How much frustration a ferromagnet on a modulated dice lattice survives, J = (J₁, −0.5, −1, −1)

Spins 1/2 sit on an infinite dice lattice with a periodic pattern of couplings. Its 2D cell has nine sites (A1 to A3, B1 to B3, C1, C2, D), and C2(−1,0) is C2 shifted by (−1,0) cells. Each cell's 18 bonds form four symmetry classes:
class 1, J₁ > 0: A1–B1, A2–B3, A3–B2 (making dimers)
class 2, J₂ = −0.5: A1–C1, A1–C2, A2–C1, A2–C2(−1,0), A3–C1, A3–C2(0,−1) (making a connected net)
class 3, J₃ = −1: A1–B2(0,1), A1–B3, A2–B1(−1,0), A2–B2, A3–B1, A3–B3(1,−1) (making hexagons)
class 4, J₄ = −1: A1–D(0,1), A2–D, A3–D(1,0) (making three-arm stars)
H = Σ J Sᵢ·Sⱼ counts each bond once, with ħ = 1. Bound J₁*, the largest J₁ at which the fully polarized state is a ground state.

Bounds are rounded outwards (lower ones down, upper ones up), and a tiny safety margin can shift even round values. Gaps come from the printed bounds.

Let p₁, p₂, p₃, p₄ average the singlet projector Π = 1/4 − S·S by class. A cell's energy exceeds the polarized state's by −3J₁p₁ + 3p₂ + 6p₃ + 3p₄. Three spins obey aΠ₁₂ + bΠ₂₃ ≥ Π₁₃/(1/a + 1/b) for a, b > 0, like conductances in series. The path A1–C2–A2(1,0)–B1 spans a class-1 bond. Sharing each ferromagnetic coupling among that path's symmetry copies gives 1/2 to each of its two class-2 bonds and 2 to its one class-3 bond. So J₁* ≥ 1/(2 × 2 + 1/2) = 2/9.

To test a magnon, tilt the spins by small angles proportional to u = 3, −3, −3, −4, −3, 4, −1, 1, −3 on A1, A2, A3, B1, B2, B3, C1, C2, D, changing sign with each step along the second axis. A bond's Π is then proportional to (Δu)², and by class Σ(Δu)² is 2 × 7² = 98, 4 × 2² + 2 × 4² = 48, 4 × 1² = 4 and 0. So J₁* ≤ (0.5 × 48 + 4)/98 = 2/7 < 0.286.

A search for compact bound states of two, three or four magnons found none that beats one magnon.

Spread the coefficients of −3J₁p₁ + 3p₂ + 6p₃ + 3p₄ over a cluster to make an operator W, perhaps with added terms whose weights cancel over equivalent places. If W ≥ 0, then summing its symmetry copies shows that no state lies below the polarized one, so J₁* ≥ J₁. Here are two of 24 clusters tried with tuned weights, each the best trade-off of bound and simplicity in its size range:
I, a class-2 bond with four of its seven neighbours: A1, C1, B1, A3, B3, D(0,1)
II, a square with five of its ten neighbours: A1, B1, A3, C1, B2, A2, B3, D(1,0), A2(1,0)
The table has the best J₁ at which a search by Newton's method certified each, to 0.001, with the number of free weights in brackets.
cluster | sites | equal weights | tuned weights | added pair terms | added four-site terms | gap relative to 0.286 | seconds
I | 6 | 0.199 | 0.222 (2) | 0.222 (3) | none free | 22% | 0.3
II | 9 | 0.272 | 0.285 (8) | 0.285 (17) | 0.285 (93) | 0.35% | 0.3

At J₁ = 0.28, number the sites of II from 1 to 9 and share out these weights evenly:
Π, class 1, total −0.84: −0.28 over 1–2; −0.28 over 3–5; −0.28 over 6–7
Π, class 2, total 3: 1 over 1–4; 1 over 3–4; 1 over 4–6
Π, class 3, total 6: 2.01 over 1–7; 2.01 over 2–3; −0.02 over 2–9; 2 over 5–6
Π, class 4, total 3: 1.58 over 3–8; 1.42 over 8–9
Interval Cholesky factorization proves W ≥ 0.0031 outside the polarized multiplet, where it vanishes, so J₁* ≥ 0.28. The table's 0.285 comes from a separate certificate at that J₁, with the weights tuned to seven decimals.

The best lower bound is the table's entry for II with tuned weights, whose certificate isn't printed. So 0.285 ≤ J₁* ≤ 0.286. The two sides are only 0.001 apart.